Saturation field of competing exchange on the pendant-spin trellis lattice, J = (1, 1, −1, 0.4)

Spins 1/2 sit on the infinite trellis lattice with one extra site hanging from every site. Its 2D cell has four sites (A1, A2, B1, B2), and A1(1,0) is A1 shifted by (1,0) cells. Each cell's seven bonds form four symmetry classes:
class 1, J₁ = 1: A1–A1(1,0), A2–A2(1,0) (making chains)
class 2, J₂ = 1: A1–A2, A1–A2(1,0) (making chains)
class 3, J₃ = −1: A1–A2(0,1) (making dimers)
class 4, J₄ = 0.4: A1–B2, A2–B1 (to the pendant sites, making dimers)
H = Σ J Sᵢ·Sⱼ − h Σ Sᶻᵢ counts each bond once, with ħ = 1. Bound h*, the least h at which the fully polarized state is a ground state.

Bounds are rounded outwards (lower ones down, upper ones up). Gaps come from the printed bounds.

Let p₁, p₂, p₃, p₄ average the singlet projector Π = 1/4 − S·S by class, and n average ν = 1/2 − Sᶻ. A cell's energy exceeds the polarized state's by −2p₁ − 2p₂ + p₃ − 0.8 p₄ + 4hn. Since 0 ≤ Πᵢⱼ ≤ νᵢ + νⱼ, and the antiferromagnetic couplings sum to 4.4 at A1 and 0.4 at B1, h* ≤ 4.4.

Give a magnon, or one flipped spin, the amplitudes u = 1, 1, 0, 0 on A1, A2, B1, B2, changing sign with each step along the first axis. A bond's Π is then (Δu)²/2, and by class Σ(Δu)² is 2 × 2² = 8, 4, 0 and 2 × 1² = 2. So h* ≥ (8 + 4 + 0.4 × 2)/(2 × 2) = 16/5 = 3.2.

This optimized state lies below the polarized one for h under its entry, by interval arithmetic.
state | h* ≥
one magnon, with Bloch phases (151°, −105°) per cell | 3.337
A search for compact bound states of two, three or four magnons found none that beats one magnon.

Spread the coefficients of −2p₁ − 2p₂ + p₃ − 0.8 p₄ + 4hn over a cluster to make an operator W, perhaps with added terms whose weights cancel over equivalent places. If W ≥ 0, then summing its symmetry copies shows that no state lies below the polarized one, so h* ≤ h. Here is one of 12 clusters tried with tuned weights, the best trade-off of bound and simplicity in its size range:
I, A1 with three of its six neighbours and two further sites: A1, B2, A2, A2(1,0), A1(0,−1), A1(1,−1)
The table has the best h at which a search by Newton's method certified each, to 0.001, with the number of free weights in brackets.
cluster | sites | equal weights | tuned weights | added pair terms | added three-site terms | gap relative to 3.337 | seconds
I | 6 | 4.395 | 3.338 (3) | 3.338 (5) | 3.338 (9) | 0.030% | 0.6

At h = 3.34, number the sites of I from 1 to 6 and share out these weights evenly:
Π, class 1, total −2: −2 over 3–4; 0 over 5–6
Π, class 2, total −2: −2 over 1–3, 1–4
Π, class 3, total 1: 1 over 3–5, 4–6
Π, class 4, total −0.8: −0.8 over 1–2
ν, A sites, total 6.68: 1.676 over 1; 5.002 over 3, 4; 0.002 over 5, 6
ν, B sites, total 6.68: 6.68 over 2
With 1 to 6 flipped spins, W's lowest levels are 0.00062, 0.080, 0.24, 1.5, 6.2, 13. Interval Cholesky factorization proves W ≥ 0.00061 outside the polarized state, where it vanishes, so h* ≤ 3.34. The table's 3.338 comes from a separate certificate at that h, with the weights tuned to seven decimals.

The best upper bound is the table's entry for I with tuned weights, whose certificate isn't printed. So 3.337 ≤ h* ≤ 3.338. The two sides are only 0.001 apart.